Counting the levels of CH⁶⁺ under −128/225 at R = 15

An electron in ℝ³ has H = −½Δ − 6/r_A − 1/r_B in atomic units, with A and B fixed 15 apart. How many states, not counting spin, lie below E = −128/225?

Intervals for energies are rounded outwards (lower ends down, upper ends up). The percentage comes from the printed numbers.

The united atom, of charge 7, has n < 105/16 there, or 1 + 4 + 9 + 16 + 25 + 36 = 91 states. The classical phase space holds 73.7. None of this is a proof.

With ξ = (r_A+r_B)/15, η = (r_B−r_A)/15 and axial angular momentum ±m, 2r_Ar_B(H + 128/225) splits into
X = −∂(ξ²−1)∂ + m²/(ξ²−1) + 64(ξ²−1) − 105ξ and Y = −∂(1−η²)∂ + m²/(1−η²) + 64(1−η²) − 75η.
Its positive prefactor keeps the number of negative directions, so each pair of eigenvalues with αᵢ + βⱼ < 0 is one level under −128/225, whose united-atom name has l = j+m and n = i+l+1. On Laguerre and Legendre series X and Y are diagonal plus squares. Dropping all squares gives αᵢ ≥ 16(2i+m+1) − m²/4 − 36225/256 and βⱼ ≥ l(l+1) − 75. Keeping the squares among the first N and L coefficients raises these floors, and setting the other coefficients to zero gives ceilings. That brackets the number of levels at each m:
N | L | m=0 | m=1 | m=2 | m=3 | m=4 | m≥5 | states | time
0 | 0 | 0–67 | 0–53 | 0–41 | 0–31 | 0–22 | 0–29 | 0–419 | 1 ms
2 | 3 | 5–58 | 3–45 | 3–32 | 2–23 | 1–14 | 0–11 | 23–308 | 10 ms
3 | 5 | 10–47 | 7–36 | 5–23 | 3–14 | 1–6 | 0–4 | 42–213 | 20 ms
4 | 7 | 13–38 | 10–25 | 6–16 | 3–8 | 1–3 | 0–1 | 53–144 | 20 ms
5 | 9 | 16–30 | 10–19 | 6–10 | 3–5 | 1–2 | 0 | 56–102 | 20 ms
6 | 12 | 18–20 | 12 | 7–8 | 4 | 1 | 0 | 66–70 | 20 ms
8 | 16 | 19 | 12 | 7 | 4 | 1 | 0 | 67 | 30 ms

Here are the eigenvalues, each certified to a unit in its last place, and the last β with which each α has a negative sum. All of them grow with m, so the first empty m ends the list.
m = 0: α = −95.933, −73.360, −45.394, −13.288, 22.343, 61.113, …; β = −55.677, −18.432, 15.432, 45.376, 70.363, 82.896, 88.818, 99.929, …. −95.933 pairs up to 88.818 (1sσ to 7iσ); −73.360 pairs up to 70.363 (2sσ to 6gσ); −45.394 pairs up to 45.376 (3sσ to 6fσ); −13.288 pairs up to −18.432 (4sσ, 5pσ); 22.343 pairs up to −55.677 (5sσ).
m = 1: α = −86.1, −60.5, −30.3, 3.6, 40.9, …; β = −36.2, −0.6, 31.5, 59.2, 80.9, 90.6, …. −86.1 pairs up to 80.9 (2pπ to 6hπ); −60.5 pairs up to 59.2 (3pπ to 6gπ); −30.3 pairs up to −0.6 (4pπ, 5dπ); 3.6 pairs up to −36.2 (5pπ).
m = 2: α = −75.853, −47.609, −15.337, 20.409, …; β = −16.492, 17.494, 47.623, 72.974, 91.189, …. −75.853 pairs up to 72.974 (3dδ to 6hδ); −47.609 pairs up to 17.494 (4dδ, 5fδ); −15.337 pairs up to −16.492 (5dδ).
m = 3: α = −65.2, −34.6, −0.3, …; β = 3.4, 35.7, 63.9, 86.9, …. −65.2 pairs up to 63.9 (4fφ to 6hφ); −34.6 pairs up to 3.4 (5fφ).
m = 4: α = −54.18, −21.44, …; β = 23.63, 54.27, …. −54.18 pairs up to 23.63 (5gγ).
m = 5: α = −42.9, …; β = 44.2, …. No sum is negative.
That makes exactly 19 + 2×(12 + 7 + 4 + 1) = 67 states.

The last level in is 6fσ, in [−0.568990, −0.568989], and the first out is 6gδ, in [−0.568807, −0.568806]. Phase space was 10% too high.

At R = 30, X's last terms become 256(ξ²−1) − 210ξ, and Y's 256(1−η²) − 150η.
m = 0: α = −184.1, −129.5, −70.2, −6.7, 60.6, 131.5, …; β = −114.5, −45.2, 20.5, 82.1, 139.3, 175.7, 191.3, …. −184.1 pairs up to 175.7 (1sσ to 6hσ); −129.5 pairs up to 82.1 (2sσ to 5fσ); −70.2 pairs up to 20.5 (3sσ to 5dσ); −6.7 pairs up to −45.2 (4sσ, 5pσ); 60.6 pairs up to −114.5 (5sσ).
m = 1: α = −158.0, −101.0, −39.5, 26.0, 95.2, …; β = −78.9, −11.4, 52.3, 111.8, 166.6, …. −158.0 pairs up to 111.8 (2pπ to 5gπ); −101.0 pairs up to 52.3 (3pπ to 5fπ); −39.5 pairs up to −11.4 (4pπ, 5dπ); 26.0 pairs up to −78.9 (5pπ).
m = 2: α = −131.7, −72.3, −8.7, 58.7, …; β = −43.2, 22.5, 84.2, 141.5, …. −131.7 pairs up to 84.2 (3dδ to 5gδ); −72.3 pairs up to 22.5 (4dδ, 5fδ); −8.7 pairs up to −43.2 (5dδ).
m = 3: α = −105.2, −43.5, 22.1, …; β = −7.4, 56.4, 116.1, …. −105.2 pairs up to 56.4 (4fφ, 5gφ); −43.5 pairs up to −7.4 (5fφ).
m = 4: α = −78.5, −14.7, …; β = 28.5, 90.5, …. −78.5 pairs up to 28.5 (5gγ).
m = 5: α = −51.7, …; β = 64.6, …. No sum is negative.
That makes exactly 16 + 2×(10 + 6 + 3 + 1) = 56 states. From R = 15, the list loses 6hφ, 6hδ, 6hπ, 6gπ, 6gσ, 6fσ and 7iσ.